Gap of a valence-bond solid of spins 5/2 and 2

An infinite chain repeats the sites A, B, C, of spins 5/2, 2, 5/2. H = Σhᵢ has P(7/2) + 3P(9/2) on AB, 2P(7/2) + 3P(9/2) on BC and 3P(3) + 2P(4) + 3P(5) on CA, where P(J) projects two neighbours on total spin J. Bound the bulk gap Δ.

All bounds are rounded outwards (lower ones down, upper ones up). The percentage width comes from the printed bounds, as does the percentage after “at least”, which is rounded down.

The ground state Ω has n = 2, 2, 3 spin-½ singlets on AB, BC, CA, which caps J at 5/2, 5/2, 2, and is unique by the AKLT argument. With x = Sᵢ·Sᵢ₊₁:
AB: J = 1/2, 3/2, 5/2, 7/2, 9/2 has x = −7, −11/2, −3, 1/2, 5, so h = −(x + 7)(2x + 11)(x + 3)(34x − 305)/90720
BC: J = 1/2, 3/2, 5/2, 7/2, 9/2 has x = −7, −11/2, −3, 1/2, 5, so h = −(x + 7)(2x + 11)(x + 3)(98x − 625)/90720
CA: J = 0, 1, 2, 3, 4, 5 has x = −35/4, −31/4, −23/4, −11/4, 5/4, 25/4, so h = (4x + 35)(4x + 31)(4x + 23)(16x² − 128x + 199)/1290240

Upper bounds. The single mode ΣuᵢSᵢᶻΩ is orthogonal to Ω. Sᵢᶻ raises a bond's total spin J by at most 1, so the bond costs K|uᵢ − uᵢ₊₁|², with K the product of the top J's probability, the mean squared matrix element and the first penalty. Correlations are ⟨SᵢᶻSⱼᶻ⟩ = (Sᵢ+1)(Sⱼ+1)/3 times −n/(n+2) for each bond between.
bond | J: probability | squared element | K | −n/(n+2)
AB | 1/2: 3/10, 3/2: 21/50, 5/2: 7/25 | 5/2 → 7/2: 6/7 | 6/25 | −1/2
BC | 1/2: 3/10, 3/2: 21/50, 5/2: 7/25 | 5/2 → 7/2: 6/7 | 12/25 | −1/2
CA | 0: 2/9, 1: 7/15, 2: 14/45 | 2 → 3: 27/20 | 63/50 | −3/5
For uᵢ = (−1)ⁱ a cell has energy 198/25 and squared norm 563/17, so Δ ≤ 0.240. Multiplying uᵢ by 2, 3, −1 on A, B, C changes these to 459/50 and 211/4, so Δ ≤ 0.175. Optimizing a plane wave that alters Ω's matrix-product tensors on 1, 2, 3 sites (23, 117, 602 parameters, 2 s) gives Δ ≤ 0.174, 0.135, 0.129 at a phase per cell of π. On 2 sites, waves with Sᶻ = 0, 1, 2 give 0.135, 0.135, 0.380.

On three sites the penalized spins of the two bonds overlap by 6j symbols. The lowest sectors of h₁ + h₂ with several states in which both bonds can be penalized:
sites | total spin | bond spins | overlaps | least nonzero level
ABC | 1 | 7/2 × 7/2 | [[1/7]] | 49E² − 147E + 96 = 0, E = (21 − √57)/14
ABC | 2 | 7/2,9/2 × 7/2,9/2 | [[17/45,2√5/63], [2√5/63,1/126]] | 0.7604
ABC | 3 | 7/2,9/2 × 7/2,9/2 | [[38/63,4√11/63], [4√11/63,5/126]] | 0.4430
ABC | 4 | 7/2,9/2 × 7/2,9/2 | [[2/3,4√5/21], [4√5/21,5/42]] | 0.1518
BCA | 1 | 7/2 × 3 | [[√70/35]] | 35E² − 175E + 198 = 0, E = 1.730
BCA | 2 | 7/2,9/2 × 3,4 | [[22√7/105,8√5/105], [√35/42,1/42]] | 0.9466
BCA | 3 | 7/2,9/2 × 3,4,5 | [[29√210/630,13√2/42,√33/63], [√2310/126,√22/42,√3/126]] | 0.2606
BCA | 4 | 7/2,9/2 × 3,4,5 | [[√154/42,3√10/14,√35/21], [√770/42,3√2/14,√7/42]] | 196E⁴ − 2548E³ + 11691E² − 22405E + 15015 = 0, E = 1.561
CAB | 1 | 3 × 7/2 | [[√70/35]] | 35E² − 140E + 99 = 0, E = (70 − √1435)/35
CAB | 2 | 3,4 × 7/2,9/2 | [[22√7/105,√35/42], [8√5/105,1/42]] | 0.5673
CAB | 3 | 3,4,5 × 7/2,9/2 | [[29√210/630,√2310/126], [13√2/42,√22/42], [√33/63,√3/126]] | 0.1729
CAB | 4 | 3,4,5 × 7/2,9/2 | [[√154/42,√770/42], [3√10/14,3√2/14], [√35/21,√7/42]] | 392E⁴ − 4704E³ + 19626E² − 33748E + 19965 = 0, E = 1.315
Over all sectors, listed or not, the nonzero levels are at least 0.1517 on ABC; 0.2606 on BCA; 0.1729 on CAB. As H² ≥ Σ(hᵢ + hᵢ₊₁)² − Σhᵢ², and h² is at most its largest weight times h, H² ≥ γH holds with γ, set by AB, equal to 0.1729 + 0.1517 − 3, which is not positive.

Lower bounds. Let εₘ be the least nonzero level of m consecutive terms with open ends. Terms more than 1 apart commute, so their products are ≥ 0, and ‖h‖ ≤ 3. Squaring the block and adding its translates, as Knabe did, then gives Δ ≥ (mεₘ − 3)/(m − 1), which no length below makes positive. More flexibly, a semidefinite program makes Σᵢⱼhᵢhⱼ/(m − |i − j|) − γΣhᵢ/m + Y⊗1 − 1⊗Y ≥ 0 on the block, where Y acts on the excited states of m − 1 terms, within each total spin. Over all translates Y cancels and only distant products are missing, so H² ≥ γH and Δ ≥ γ.
m | largest matrix | εₘ ≥ | its total spin and sites | unknowns in Y | γ | seconds
2 | 5 | 0.1517 | 4, ABC | 7 | fails (≈ −1.5) | 0.06
3 | 22 | 0.1427 | 3/2, CABC | 139 | fails (≈ −0.11) | 0.3
4 | 105 | 0.1528 | 7/2, BCABC | 2958 | 0.101 | 8
5 | 470 | 0.1524 | 2, ABCABC | – | not run | 2

What mattered at m = 4. Each version of that inequality is limited by a worst block state (uncertified), whose products at distance 0, 1, … add up to about the best γ, in units of its energy. With Y = 0 it has 6, 28, 43, 23% of its energy on successive terms, whereas Y forces equal shares, on average over where the block starts.
version | % of its energy in the leading parts of h | products by distance | γ
Y = 0 | BC(7/2): 38, AB(7/2): 26, CA(3): 24, BC(9/2): 5, the rest: 7 | 2.046, −2.621, 0.282, 0.003 | none
no products beyond distance 1 | AB(7/2): 29, BC(7/2): 28, CA(3): 23, CA(4): 9, the rest: 11 | 2.045, −2.498 | none
full | AB(7/2): 49, BC(7/2): 26, CA(3): 18, CA(4): 3, the rest: 4 | 1.737, −1.899, 0.255, 0.008 | 0.101

So 0.101 ≤ Δ ≤ 0.129, a width of 22% of the upper bound. The bound from the best explicit u above is too high by at least 35%.